A particle in a polyiamond of 40 triangles

·· ·· ▲A ·· ·· ·· ▲B ▼C ▲D ·· ··
·· ▲E ▼F ▲G ▼H ▲I ▼J ▲K ▼L ▲M ··
▲N ▼O ▲P ▼Q ▲R ▼S ▲T ▼U ▲V ▼W ▲X
▼Y ▲Z ▼a ▲b ▼c ▲d ▼e ▲f ▼g ·· ··
·· ▼h ▲i ▼j ▲k ▼l ▲m ▼n ·· ·· ··

These equilateral triangles of side 1 are joined along their common edges. Bound the lowest eigenvalue λ₁ of the continuum −∇² with hard walls. Then enclose the next levels.

Bounds are rounded outwards (lower ones down, upper ones up), and the tabulated levels μ are rounded down. Gaps and ratios come from the printed bounds.

The area is 10√3, so Faber–Krahn gives λ₁ ≥ 1.048. Along the three lattice directions, chord lengths ℓ are at most (6, 5, 5) in R; (5, 5, 5) in c and d; (6, 5, 4) in Q, S and T. Each chord costs at least π²/ℓ², |∇ψ|² is 2/3 of the three squared derivatives' sum, and no triangle, listed or not, has a smaller Σ1/ℓ² than the first, so λ₁ ≥ (2π²/3)(1/36 + 1/25 + 1/25) ≥ 0.7091.

Crouzeix–Raviart functions are linear on each triangle and match only at edge midpoints. Their lowest level μ obeys μu = 16u − 4s, where s sums u over the other edges of an edge's two triangles. By Collatz–Wielandt, the largest s/u for any positive u on the 51 inner edges bounds μ from below:

edge | u | s | s/u ≤
AF | 15 | 20 + 35 = 55 | 3.667
BC | 10 | 29 + 8 = 37 | 3.700
BJ | 29 | 10 + 50 + 46 = 106 | 3.656
CD | 8 | 10 + 18 = 28 | 3.500
DL | 18 | 8 + 38 + 20 = 66 | 3.667
EF | 20 | 15 + 24 + 35 = 74 | 3.700
EO | 24 | 20 + 22 + 45 = 87 | 3.625
FG | 35 | 15 + 20 + 36 + 57 = 128 | 3.658
GH | 36 | 35 + 57 + 42 = 134 | 3.723
GQ | 57 | 35 + 36 + 64 + 77 = 212 | 3.720
HI | 42 | 36 + 50 + 68 = 154 | 3.667
IJ | 50 | 29 + 42 + 68 + 46 = 185 | 3.700
IS | 68 | 42 + 50 + 82 + 78 = 252 | 3.706
JK | 46 | 29 + 50 + 38 + 54 = 171 | 3.718
KL | 38 | 18 + 46 + 54 + 20 = 138 | 3.632
KU | 54 | 46 + 38 + 68 + 49 = 201 | 3.723
LM | 20 | 18 + 38 + 17 = 73 | 3.650
MW | 17 | 20 + 30 + 13 = 63 | 3.706
NO | 22 | 24 + 12 + 45 = 81 | 3.682
NY | 12 | 22 + 20 = 42 | 3.500
OP | 45 | 24 + 22 + 64 + 57 = 167 | 3.712
PQ | 64 | 57 + 45 + 57 + 77 = 236 | 3.688
Pa | 57 | 45 + 64 + 42 + 59 = 210 | 3.685
QR | 77 | 57 + 64 + 82 + 82 = 285 | 3.702
RS | 82 | 68 + 77 + 82 + 78 = 305 | 3.720
Rc | 82 | 77 + 82 + 71 + 74 = 304 | 3.708
ST | 78 | 68 + 82 + 68 + 72 = 290 | 3.718
TU | 68 | 54 + 78 + 72 + 49 = 253 | 3.721
Te | 72 | 78 + 68 + 68 + 53 = 267 | 3.709
UV | 49 | 54 + 68 + 30 + 30 = 182 | 3.715
VW | 30 | 17 + 49 + 30 + 13 = 109 | 3.634
Vg | 30 | 49 + 30 + 30 = 109 | 3.634
WX | 13 | 17 + 30 = 47 | 3.616
YZ | 20 | 12 + 42 + 20 = 74 | 3.700
Za | 42 | 57 + 20 + 20 + 59 = 156 | 3.715
Zh | 20 | 20 + 42 + 12 = 74 | 3.700
ab | 59 | 57 + 42 + 71 + 49 = 219 | 3.712
bc | 71 | 82 + 59 + 49 + 74 = 264 | 3.719
bj | 49 | 59 + 71 + 24 + 28 = 182 | 3.715
cd | 74 | 82 + 71 + 68 + 54 = 275 | 3.717
de | 68 | 72 + 74 + 54 + 53 = 253 | 3.721
dl | 54 | 74 + 68 + 30 + 27 = 199 | 3.686
ef | 53 | 72 + 68 + 30 + 27 = 197 | 3.717
fg | 30 | 30 + 53 + 27 = 110 | 3.667
fn | 27 | 53 + 30 + 15 = 98 | 3.630
hi | 12 | 20 + 24 = 44 | 3.667
ij | 24 | 49 + 12 + 28 = 89 | 3.709
jk | 28 | 49 + 24 + 30 = 103 | 3.679
kl | 30 | 54 + 28 + 27 = 109 | 3.634
lm | 27 | 54 + 30 + 15 = 99 | 3.667
mn | 15 | 27 + 27 = 54 | 3.600

So μ ≥ 16 − 4×67/18 = 10/9, from GH and KU. Liu's bound 1/λ₁ ≤ 1/μ + (0.1893h)² allows for what such functions miss on triangles of side h. With h = 1 it gives λ₁ ≥ 1.068. From above, take a continuous piecewise linear ψ with these values on the lattice with h = 1/2, where dots lie on the wall:

             ·               ·   ·   ·
           ·   ·           ·   2   2   ·
         ·   2   ·   ·   ·   5   5   3   ·
       ·   4   6   7   8   9   9   7   4   ·
     ·   5   9  12  14  15  14  11   7   3   ·
   ·   5  10  14  17  18  17  15  10   5   2   ·
 ·   3   8  13  17  19  19  16  12   6   ·   ·   ·
   ·   5  10  14  17  17  16  12   6   ·
     ·   5   9  12  13  12  10   6   ·
       ·   3   6   7   7   6   4   ·
         ·   ·   ·   ·   ·   ·   ·

With Σψ² = 7004 and Σψψ′ = 19372 over neighbouring pairs, λ₁ ≤ 32(21012 − 19372)/(21012 + 19372) ≤ 1.300. On finer meshes, the same two methods give:

h | edges | μ | lower | upper | gap/upper | time
1/2 | 222 | 1.230 | 1.216 | 1.290 | 5.7% | 20 ms
1/4 | 924 | 1.2446 | 1.241 | 1.263 | 1.7% | 30 ms
1/8 | 3768 | 1.249377 | 1.2485 | 1.2551 | 0.53% | 90 ms
1/16 | 15216 | 1.25092 | 1.2507 | 1.2528 | 0.17% | 1.7 s (also bounding λ₂ to λ₉)

The finest mesh also proves λ₂ ≥ ρ = 2.49. For a normalized trial state u of energy Λ < ρ and a field σ with div σ = −Λu, let η² = ∫|σ − ∇u|². Lehmann–Goerisch gives 1/λ₁ ≤ 1/Λ + ρη²/(Λ²(ρ − Λ)).

degree | triangles | η² | lower | upper Λ | gap/upper | time
2 | 160 | 0.0029 | 1.2481 | 1.2540 | 0.47% | 10 ms
4 | 160 | 0.000487 | 1.25104 | 1.25202 | 0.078% | 20 ms
2 | 228, graded | 0.00055 | 1.2511 | 1.2523 | 0.096% | 20 ms
4 | 296, graded | 2.65×10⁻⁶ | 1.2517001 | 1.2517055 | 0.00043% | 40 ms

With λ₆ ≥ 6.56 and five trial states of degree 4, the matrix form of the same bound gives:

level | Liu, h = 1/16 | lower | upper | upper over λ₁'s
2 | 2.493 | 2.49563 | 2.49565 | 1.99
3 | 3.580 | 3.58479 | 3.58482 | 2.86
4 | 4.429 | 4.43473 | 4.43477 | 3.54
5 | 5.409 | 5.41795 | 5.41803 | 4.33